Is there a complete gap above band 1 of a square lattice with plane group p4?

An atom in the infinite continuum has H = −∇² + V with

V = 2 (cos x + cos y) + 1.5 (cos 2x + cos 2y) − [cos(2x + y) + cos(x − 2y)] + 1.5 [cos(2x − y) + cos(x + 2y)].

Lengths are in units of a/2π and energies of (2πħ/a)²/2m, for a square of side a. Reciprocal vectors G = (h, j) have integer entries, and |G|² = h² + j². Bound Δ = min E₂(k) − max E₁(k), over the whole Brillouin zone of the primitive cell.

Bounds are rounded outwards (lower ones down, upper ones up), and squared distances are rounded up. Percentages and bounds on Δ come from the printed numbers, unless marked “before rounding” or “by slope”.

Term by term V ≥ −(2×2 + 1.5×2 + 1×2 + 1.5×2) = −12, and subdividing the cell proves V ≥ v = −5.56. Treated as separate oscillators (uncertified), the wells give no gap above band 1, to the digits shown.

well at (in units of π) | per primitive cell | V | curvatures κ | quanta √(2κ) | lowest level
(0.67, 0.41) | 4 | −5.56 | 8.36, 15.5 | 4.09, 5.57 | −0.73

Symmetry and time reversal leave 1/4 of the zone, a triangle with corners Γ = (0, 0), M = (1/2, 1/2) and M′ = (1/2, −1/2), where |k|² ≤ 1/2. Plane waves up to a cutoff give upper bounds. On the rest H(k) ≥ d(G) = (|G| − |k|max)² − 5.56. If every d exceeds −1.4, subtracting Σ V|G⟩⟨G|V/(d + 1.4) over them (Schur) gives a lower matrix, whose levels below −1.4 are lower bounds at every k. Where a coarse search puts the edges, the two matrices give:

G² up to | waves | least d | E₁ at M | E₂ at X = (1/2, 0)
2 | 9 | (√4 − 0.707)² − 5.56 ≈ −3.9 | ≤ −1.615, no lower bound | ≤ −0.669, no lower bound
5 | 21 | (√8 − 0.707)² − 5.56 ≈ −1.1 | [−10.575, −1.820] | [−9.869, −1.292]
13 | 45 | (√16 − 0.707)² − 5.56 ≈ 5.3 | [−2.033, −2.012] | [−1.564, −1.490]
29 | 97 | (√32 − 0.707)² − 5.56 ≈ 18.9 | [−2.02185, −2.02144] | [−1.52639, −1.52592]
53 | 177 | (√58 − 0.707)² − 5.56 ≈ 42.2 | [−2.021755, −2.021753] | [−1.526253, −1.526251]

With 177 waves, the symmetry points and corners show that Δ ≤ −1.526 + 2.022 = 0.496:

k | levels for V = 0 | E₁ | E₂
Γ | 0, 1 (×4) | [−2.061, −2.060] | [−1.473, −1.472]
X = (1/2, 0) | 1/4 (×2) | [−2.042, −2.041] | [−1.527, −1.526]
M | 1/2 (×4) | [−2.022, −2.021] | [−1.515, −1.514]

In between, use that H(k) − |k|² is affine in k. Cut the domain into six cells and freeze the lowest state of each centre. Its energy is at least E₁ and convex in k, so the corners prove E₁ ≤ −1.967:

corners | top Ritz value there
Γ, (1/4, 1/4), (1/2, 0) | −1.997, −2.017, −1.967
Γ, (1/2, 0), (1/4, −1/4) | −1.997, −1.967, −2.017
(1/4, −1/4), (1/2, −1/4), M′ | −2.003, −2.016, −1.981
(1/4, −1/4), (1/2, 0), (1/2, −1/4) | −2.004, −2.008, −2.017
(1/4, 1/4), (1/2, 1/4), (1/2, 0) | −2.004, −2.017, −2.008
(1/4, 1/4), M, (1/2, 1/4) | −2.003, −1.981, −2.016

For E₂, cut the domain afresh, and in each cell add to the lower matrix a large multiple of the projector on the centre's lowest state. That has rank one, so the least eigenvalue μ is still at most E₂. For any point c, μ − |k − c|² is concave in k, so its least value at the corners bounds the whole cell. With rounded entries this gives E₂ ≥ −1.615:

corners | μ there | c | squared distance to c | least difference
Γ, (1/4, 1/4), (1/2, 0) | −1.516, −1.512, −1.578 | (0.31, 0) | 0.097, 0.067, 0.037 | −1.615
Γ, (1/2, 0), (1/4, −1/4) | −1.515, −1.578, −1.512 | (0.31, 0) | 0.097, 0.037, 0.067 | −1.615
(1/4, −1/4), (1/2, −1/4), M′ | −1.522, −1.528, −1.545 | (0.4, −0.4) | 0.045, 0.033, 0.020 | −1.567
(1/4, −1/4), (1/2, 0), (1/2, −1/4) | −1.522, −1.534, −1.529 | (0.39, −0.11) | 0.040, 0.025, 0.032 | −1.562
(1/4, 1/4), (1/2, 1/4), (1/2, 0) | −1.522, −1.528, −1.536 | (0.39, 0.11) | 0.040, 0.032, 0.025 | −1.562
(1/4, 1/4), M, (1/2, 1/4) | −1.523, −1.544, −1.529 | (0.4, 0.4) | 0.045, 0.020, 0.033 | −1.568

Conversely, E₁ ≥ −2.021755 at M and E₂ ≤ −1.526251 at X = (1/2, 0), so Δ ≤ 0.495504. The slack is the distance to that, as a share of its size. Now bisect the worst cell repeatedly, each half keeping its parent's bound if that is better. Here the corner values and distances aren't rounded. For comparison, the last column uses only that √(E + 5.56) has slope at most 1 in k, with at least as many cells.

cells | max E₁ ≤ | min E₂ ≥ | Δ ≥ | slack | time | Δ ≥, by slope
1 + 1 | −1.759 | −1.924 | −0.165 | 133% | 24 ms | −3.564
6 + 6 | −1.967 | −1.614 | 0.353 | 29% | 0.2 s | −1.500
24 + 24 | −2.015 | −1.537 | 0.478 | 3.5% | 1.0 s | −0.492
100 + 100 | −2.021743 | −1.526296 | 0.495447 | 0.012% | 4.4 s | 0.023

So 0.495447 ≤ Δ ≤ 0.495504, and the gap is complete. Before rounding, the cutoff's uncertainty in the two levels behind the upper bound makes up 2.5% of this interval. Discarding the cells whose bounds rule them out puts the maximum within 0.016 of M and the minimum within 0.099 of X = (1/2, 0), up to symmetry, so the gap is indirect.

The same proof at other depths gives:

V scaled by | max E₁ | min E₂ | Δ
0.25 | [−0.046, −0.045] | [0.235, 0.237] | [0.280, 0.283]
0.5 | [−0.656, −0.655] | [−0.167, −0.165] | [0.488, 0.491]
0.75 | [−1.316, −1.315] | [−0.786, −0.785] | [0.529, 0.531]
1 | [−2.021755, −2.021743] | [−1.526296, −1.526251] | [0.495447, 0.495504]